Moment hierarchy for the spin-1/2 Heisenberg model on the bilayer maple-leaf lattice, J = (1, 1, 1, 1)

Spins 1/2 sit on the infinite bilayer maple-leaf lattice. Its 2D cell has twelve sites (A1 to A12), and A10(0,−1) is A10 shifted by (0,−1) cells. Each cell's 36 bonds form four symmetry classes:
class 1, J₁ = 1: A1–A2, A1–A4, A2–A4, A3–A5, A3–A10, A5–A10, A6–A9, A6–A12, A7–A8, A7–A11, A8–A11, A9–A12 (in a layer, making triangles)
class 2, J₂ = 1: A1–A10(0,−1), A2–A5(1,0), A3–A4, A6–A11, A7–A9(−1,0), A8–A12(0,1) (in a layer, making dimers)
class 3, J₃ = 1: A1–A3(0,−1), A1–A5(1,0), A2–A3, A2–A10(1,0), A4–A5, A4–A10(0,−1), A6–A7, A6–A8(0,−1), A7–A12(−1,0), A8–A9(−1,0), A9–A11, A11–A12(0,1) (in a layer, making hexagons)
class 4, J₄ = 1: A1–A12, A2–A9, A3–A11, A4–A6, A5–A7, A8–A10 (rungs, making dimers)
H = Σ J Sᵢ·Sⱼ counts each bond once, with ħ = 1. Bound the ground-state energy per site, e.

Bounds and proved ranges are rounded outwards (lower ends down, upper ends up), and a tiny safety margin can shift even round values. Gaps and percentages come from the printed numbers.

Let c₁, c₂, c₃, c₄ be the means of ⟨S·S⟩ over each class. Then e = c₁ + 0.5 c₂ + c₃ + 0.5 c₄. Squares give a first bound. Their four-spin terms cancel by S×S = iS, and an unbonded pair is given its extreme S·S.
Let S be A1's spin, and L₁ the sum over A2, A4, L₂ the spin of A10(0,−1), L₃ the sum over A3(0,−1), A5(1,0) and L₄ the spin of A12. For U = −3.16 S − 0.42 L₁ − 0.43 L₂ − 0.48 L₃ − 0.5 L₄ + iS×(0.84 L₁ + 0.87 L₂ + 0.96 L₃ + L₄) and V = 1.58 + S·(0.84 L₁ + 0.87 L₂ + 0.96 L₃ + L₄),
  0 ≤ U†·U + V² = 9.9856 + 9.2064 S·L₁ + 9.4601 S·L₂ + 10.2912 S·L₃ + 10.64 S·L₄ + 0.7056 L₁² + 1.4574 L₁·L₂ + 1.6128 L₁·L₃ + 1.68 L₁·L₄ + 0.752575 L₂² + 1.6656 L₂·L₃ + 1.735 L₂·L₄ + 0.9216 L₃² + 1.92 L₃·L₄ + L₄².
On average S·L₁ = 2c₁, S·L₂ = c₂, S·L₃ = 2c₃, S·L₄ = c₄, L₁² = 1.5 + 2c₁, L₁·L₂ ≤ 0.25 + c₃, L₁·L₃ ≤ 0.75 + c₂, L₁·L₄ ≤ 0.5, L₂² = 0.75, L₂·L₃ ≤ 0.25 + c₁, L₂·L₄ ≤ 0.25, L₃² ≤ 2, L₃·L₄ ≤ 0.5 and L₄² = 0.75, so 21.4896 c₁ + 11.0729 c₂ + 22.0398 c₃ + 10.64 c₄ ≥ −2948117/160000.
Multiplying by 0.04537 gives e ≥ −0.83598 + R, with the remainder R = 0.02502 c₁ − 0.00238 c₂ + 0.00006 c₃ + 0.01727 c₄ (rounded away from zero). Since c₁ ≥ −3/4, c₂ ≤ 1/4, c₃ ≥ −3/4 and c₄ ≥ −3/4, R ≥ −0.03236. So e ≥ −0.8684.

Any state bounds e from above. These repeat a unit along the given cell vectors, perhaps with commuting or disjoint gates on top, so that interval arithmetic can evaluate them on the infinite lattice.
optimized unit | repeated by | e ≤
24 unentangled spins | (1,2) (1,0) | −0.4301
24 spins with 72 commuting gates exp(−iθSᶻSᶻ), one a bond, in local axes | (1,2) (1,0) | −0.5845
one 16-site and one 8-site cluster | (1,2) (1,0) | −0.5794
one 16-site and one 8-site cluster joined by five 4-site gates | (1,2) (1,0) | −0.6075

The matrix ⟨P†Q⟩ over any list of operators is positive semidefinite in every state. A ground state averaged over symmetries keeps its energy, so entries can be equated under translations and 12 point operations, and many vanish or coincide by spin symmetries and time reversal. Optimizing over the remaining entries, or moments, is a semidefinite program, whose dual certificate is verified in interval arithmetic. The list is centred on A1, with 1 included, and reach is the sum of an operator's sites' distances from the centre, in bonds. For example, with A1, A2, A10(0,−1) as sites 0 to 2, the matrix's real part, summed over components, includes
P \ Q | S₀ | S₁ | S₂ | iS₀×S₁ | iS₀×S₂
S₀ | 3/4 | c₁ | c₂ | −c₁ | −c₂
S₁ | c₁ | 3/4 | ⟨S₁·S₂⟩ | c₁ | 0
S₂ | c₂ | ⟨S₁·S₂⟩ | 3/4 | 0 | c₂
iS₀×S₁ | −c₁ | c₁ | 0 | 3/8 − (1/2)c₁ | (1/2)⟨S₁·S₂⟩
iS₀×S₂ | −c₂ | 0 | c₂ | (1/2)⟨S₁·S₂⟩ | 3/8 − (1/2)c₂

rung | operators added (how many) | moments | e ≥ | relative gap to −0.6075 | uncertified c₁, c₂, c₃, c₄ | seconds
1 | Sᵢ to reach 1 (7) | 12 | −1.3996 | 130% | −0.38, 0.0001, −0.65, −0.75 | <0.1
2 | Sᵢ to reach 2 (21) | 46 | −1.3996 | 130% | −0.38, −0.0001, −0.65, −0.75 | <0.1
3 | Sᵢ·Sⱼ on bonds to reach 2 (10) | 63 | −0.9722 | 60% | −0.25, −0.10, −0.39, −0.57 | <0.1
4 | Sᵢ×Sⱼ on bonds to reach 3 (32) | 370 | −0.7282 | 20% | −0.19, −0.07, −0.31, −0.39 | 0.1
5 | rank-2 SᵢSⱼ on bonds to reach 2 (10) | 370 | −0.7282 | 20% | −0.19, −0.07, −0.31, −0.39 | 0.1
6 | products of spins two steps apart to reach 2 (75) | 1171 | −0.7153 | 18% | −0.18, −0.09, −0.30, −0.40 | 1
7 | three-spin products to reach 2 (60) | 1171 | −0.7074 | 16% | −0.17, −0.06, −0.30, −0.41 | 1
8 | Sᵢ to reach 3 (45); Sᵢ·Sⱼ on bonds to reach 4 (42); rank-2 SᵢSⱼ on bonds to reach 3 (32); products of spins two steps apart to reach 3 (135); three-spin products to reach 3 (160) | 4439 | −0.6945 | 14% | −0.17, −0.05, −0.29, −0.41 | 35
Rank 2 is the symmetric traceless part of the tensor product, and pairs two steps apart get all three products. Three-spin products live on connected triples, as Sᵢ(Sⱼ·Sₖ) and Sᵢ·(Sⱼ×Sₖ). The levels of a three-arm star require 2c₃ + c₄ ≥ −1.25, but rungs 1, 2 and 3 have −2.05, −2.05 and −1.35. Rung 4 has −1.01.

Starting from rung 7's −0.7074, each group of operators is either dropped or extended by one shell, and the extensions' gains were used to choose rung 8:
operators | e ≥ if dropped | next reach (how many) | moments | e ≥ if extended
Sᵢ | −0.7250 | 3 (45) | 1829 | −0.7037
Sᵢ·Sⱼ on bonds | −0.7074 | 3 (32) | 1462 | −0.7069
Sᵢ×Sⱼ on bonds | −0.7253 | 4 (42) | 1505 | −0.7070
rank-2 SᵢSⱼ on bonds | −0.7074 | 3 (32) | 1462 | −0.7074
products of spins two steps apart | −0.7175 | 3 (135) | 2049 | −0.7047
three-spin products | −0.7153 | 3 (160) | 2072 | −0.6997
Dropping Sᵢ×Sⱼ on bonds costs most, 0.0179 or 18% of that rung's gap. Of the extensions that were run, that of three-spin products gains most, 0.0077 or 7.7% of that rung's gap. Adding Sᵢ·Sⱼ on bonds gained 0.4274 at first, but none of that is lost by dropping them now.

Rung 8 raises the −0.8684 worked out above to −0.6945, with a separate certificate that isn't printed. So −0.6945 ≤ e ≤ −0.6075, which is 0.1774 to 0.2644 below the unentangled state's −0.4301. Diagonalizing 12 sites with periods (1,0) (0,1) gives an uncertified −0.5583, which the upper bound rules out for the infinite lattice. Minimizing and maximizing a mean under rung 7 and e ≤ −0.6075 bounds it too.
symmetry-averaged mean | rung 8, uncertified | best trial state | proved range
c₁ | −0.168 | −0.148 | −0.251 to 0.061
c₂ | −0.054 | −0.051 | −0.463 to 0.193
c₃ | −0.294 | −0.216 | not run
c₄ | −0.411 | −0.436 | −0.664 to −0.056
S·S on A1–A6 (2 steps) | 0.111 | not run | −0.104 to 0.164
S·S on A1–A7(1,0) (2 steps) | 0.185 | not run | ≥ −0.067
S·S on A1–A10(1,−1) (3 steps) | −0.143 | not run | ≥ −0.481
S·S on A1–A11 (3 steps) | −0.156 | not run | not run
S·S on A1–A8(1,−1) (4 steps) | 0.155 | not run | not run

At other values of J₄, rung 7 and a state with commuting gates, its repeating unit and angles chosen afresh for each row, give these bounds, beside the rung's uncertified means:
J₄ | e ≥ | e ≤ | relative gap | c₁ | c₂ | c₃ | c₄ | S·S on A1–A6
0.25 | −0.5942 | −0.4841 | 23% | −0.19 | −0.04 | −0.36 | −0.18 | 0.08
0.5 | −0.6224 | −0.5111 | 22% | −0.19 | −0.04 | −0.35 | −0.27 | 0.10
0.75 | −0.6606 | −0.5445 | 21% | −0.18 | −0.05 | −0.32 | −0.34 | 0.11
1.25 | −0.7616 | −0.6311 | 21% | −0.16 | −0.07 | −0.27 | −0.46 | 0.12
1.5 | −0.8223 | −0.6842 | 20% | −0.15 | −0.08 | −0.25 | −0.51 | 0.11
2 | −0.9587 | −0.8089 | 19% | −0.13 | −0.09 | −0.20 | −0.58 | 0.10